Frustrating spins 1/2 and 3/2 on a 7-site fragment of the face-centred cubic lattice

Sites 1, 3, 4 have spin s = 3/2; sites 2, 5, 6, 7 have spin s = 1/2. H = Σ J Sᵢ·Sⱼ over 8 bonds:
J = 1 on 1–3, 2–6, 2–7, 3–5, 4–6, 5–6
J = x on 2–4, 6–7
As x rises from 0, bound the first point x* at which the ground state's total spin changes.

Bounds are rounded outwards (lower ones down, upper ones up), and the intercepts and slopes of the states' lines are rounded up.

Write H = A + xB. For x ≤ 0, Lieb–Mattis applies to the sublattices {1,2,4,5} and {3,6,7}, of spins 2×3/2 + 2×1/2 = 4 and 3/2 + 2×1/2 = 5/2, so S = 3/2. Let E be the lowest energy with S = 3/2, and F that of the other 6 sectors. Certified diagonalization (<0.1 s) gives, at x = 0:
S | multiplets | energy ≥ | slope ⟨B⟩ ≤
1/2 | 29 | −6.521 | 0.543
3/2 | 46 | −6.739 | 0.545
5/2 | 45 | −5.934 | 0.648
7/2 | 32 | −4.473 | 0.648
9/2 | 17 | −2.091 | 0.700
The 2 sectors left out have energy ≥ 0.871.

Split B into solvable pieces:
  S₂·S₄ ≥ −(1/2)×(3/2 + 1) = −1.25
  S₆·S₇ ≥ −(1/2)×(1/2 + 1) = −0.75
So B ≥ −1.25 − 0.75 = −2. By Weyl, F ≥ −6.521 − 2x while E's state at x = 0 gives E ≤ −6.738 + 0.545x, so x* ≥ 0.217/2.545 ≥ 0.0852.

E and F are concave, so they lie above their chords and below their states' lines ⟨A⟩ + x⟨B⟩. The spin holds while one of E's lines is under F's chords, and has changed once one of F's lines is under E's chords.
x = 2: E ≥ −9.058 with line −5.502 − 1.777x, and F ≥ −8.871 (S = 1/2) with line −5.223 − 1.823x.
  −6.738 + 0.545x minus F's chord is −0.217 at 0 and 3.223 at 2, so x* ≥ 2×0.217/3.44 ≥ 0.12.
x = 1: E ≥ −7.395 with line −5.912 − 1.482x, and F ≥ −7.172 (S = 1/2) with line −5.677 − 1.494x.
  −6.738 + 0.545x minus F's chord is −0.217 at 0 and 0.979 at 1, so x* ≥ 1×0.217/1.196 ≥ 0.18.
x = 0.5: E ≥ −6.778 with line −6.366 − 0.823x, and F ≥ −6.558 (S = 1/2) with line −6.153 − 0.808x.
  [0, 0.5] is safe: at worst, where two of E's lines meet at 0.372/1.368, −6.589 < −6.542.
  [0.5, 1] is safe: at worst, where two of E's lines meet at 0.454/0.659, −6.932 < −6.790.
  [1, 2] is safe: at worst, where two of E's lines meet at 0.41/0.295, −7.971 < −7.835.

So S = 3/2 for every x up to 2, and x* is larger, if it exists. Classical spins start to cant near 0.200. Further diagonalization finds a ground state with S = 3/2 at x = 3, 5 and 10.